The hyperfine ground state of an organic radical with 8 nuclei

A spin 1/2, S₁, has H = Σ A S₁·I (model values, MHz) with 1 × ¹⁹F (I = 1/2, A = 30), 1 × ¹H (I = 1/2, A = 10), 1 × ²H (I = 1, A = −3), 4 × ¹H (I = 1/2, A = −4) and 1 × ¹H (I = 1/2, A = −50). Bound the lowest energy E₀.

Bounds are rounded outwards (lower ones down, upper ones up), term by term in the sums for δ. Errors come from the printed bounds.

E₀ is at least the sum of the minima of H's parts, and for spins a ≤ b a dot product lies between −a(b+1) and ab. Nucleus by nucleus, E₀ ≥ −30×(1/2)×(1/2 + 1) − 10×(1/2)×(1/2 + 1) − 3×(1/2)×1 − 4×4×(1/2)×(1/2) − 50×(1/2)×(1/2) = −48.

Call the groups' total spins S₂ to S₆. A star of bonds has no sign problem, so by Perron–Frobenius the ground state has each at its largest size, K = 1/2 for S₂, 1/2 for S₃, 1 for S₄, 4×1/2 = 2 for S₅ and 1/2 for S₆. Lieb–Mattis gives its total spin, S = |1/2 + 1/2 − 1 − 2 − 1/2 − 1/2| = 3. The collinear state gives E₀ ≤ −(1/2)×(30×1/2 + 10×1/2 + 3×1 + 4×2 + 50×1/2) = −28, and group by group E₀ ≥ −30×(1/2)×(1/2 + 1) − 10×(1/2)×(1/2 + 1) − 3×(1/2)×1 − 4×(1/2)×2 − 50×(1/2)×(1/2) = −48.

Slice the couplings into nested layers, each with one coupling to a sum of spins S(…):
  20 S₁·S₂ ≥ −20×(1/2)×(1/2 + 1) = −15
  10 S₁·S(2,3) ≥ −10×(1/2)×(1 + 1) = −10
  −3 S₁·S₄ ≥ −3×(1/2)×1 = −1.5
  −4 S₁·S₅ ≥ −4×(1/2)×2 = −4
  −50 S₁·S₆ ≥ −50×(1/2)×(1/2) = −12.5
So E₀ ≥ −43.

The negative couplings give at least −18, and the positive ones can be treated better. For spin 1/2 and A > 0 the ground state has every group up and the central spin down, mixed with single flip-flops. Its energy is −ΣAK/2 − δ, where the secular equation reads δ = Σ A²K/(2ΣAK + 2δ − A). Here 2ΣAK = 40 and A²K = 30²×1/2 = 450, 10²×1/2 = 50. The right side falls with δ, so upper and lower bounds alternate, starting from half the largest A:
  δ ≤ 15 gives δ ≥ 450/40 + 50/60 ≥ 11.25 + 0.83 = 12.08
  δ ≥ 12.08 gives δ ≤ 450/34.16 + 50/54.16 ≤ 13.18 + 0.93 = 14.11
  δ ≤ 14.11 gives δ ≥ 450/38.22 + 50/58.22 ≥ 11.773 + 0.858 = 12.631
  δ ≥ 12.631 gives δ ≤ 450/35.262 + 50/55.262 ≤ 12.762 + 0.905 = 13.667
So E₀ ≥ −18 − (40/4 + 13.667) = −41.667.

From above, couple spins of sizes a and b to c (a ⊗ b → c), step by step. In a coupled state Sᵢ acts as gᵢS(X) (projection theorem), with g = 1 at first. Joining X to Y adds the energy G times the product S(X)·S(Y), where G = Σ A gᵢgⱼ over the bonds between them:
  Align S(1,6) to 1: g = 1/2, inner bonds −50×0.25 = −12.5.
  S(1,6) with S₂, 1 ⊗ 1/2 → 1/2: product (0.75 − 2 − 0.75)/2 = −1, G = 30×(1/2) = 15, energy −15; g scales by (2 − 1)/0.75 = 4/3 and −1/3.
  S(1,2,6) with S₄, 1/2 ⊗ 1 → 3/2: product (3.75 − 0.75 − 2)/2 = 0.5, G = −3×(2/3) = −2, energy −1; g scales by (0.75 + 0.5)/3.75 = 1/3 and 2/3.
  S(1,2,4,6) with S₃, 3/2 ⊗ 1/2 → 1: product (2 − 3.75 − 0.75)/2 = −1.25, G = 10×(2/9) = 20/9, energy −25/9; g scales by (3.75 − 1.25)/2 = 5/4 and −1/4.
  S(1,2,3,4,6) with S₅, 1 ⊗ 2 → 3: product (12 − 2 − 6)/2 = 2, G = −4×(5/18) = −10/9, energy −20/9.
So E₀ ≤ −12.5 − 15 − 1 − 25/9 − 20/9 = −33.5, with S = 3.

Diagonalizing 17 states certifies −35.877 ≤ E₀ ≤ −35.876 MHz. Measured from the upper end, and relative to the 7.876 that it gains below the collinear state, the errors are 154% for nuclei, 154% for groups, 90% for layers, 74% for δ and 30% for the coupled state. At total Sᶻ = 3, ⟨Sᶻ⟩ ≈ 0.269 for S₁, −0.237 for S₂, −0.322 for S₃, 0.986 for S₄, 1.955 for S₅ and 0.350 for S₆, which add up to it apart from rounding.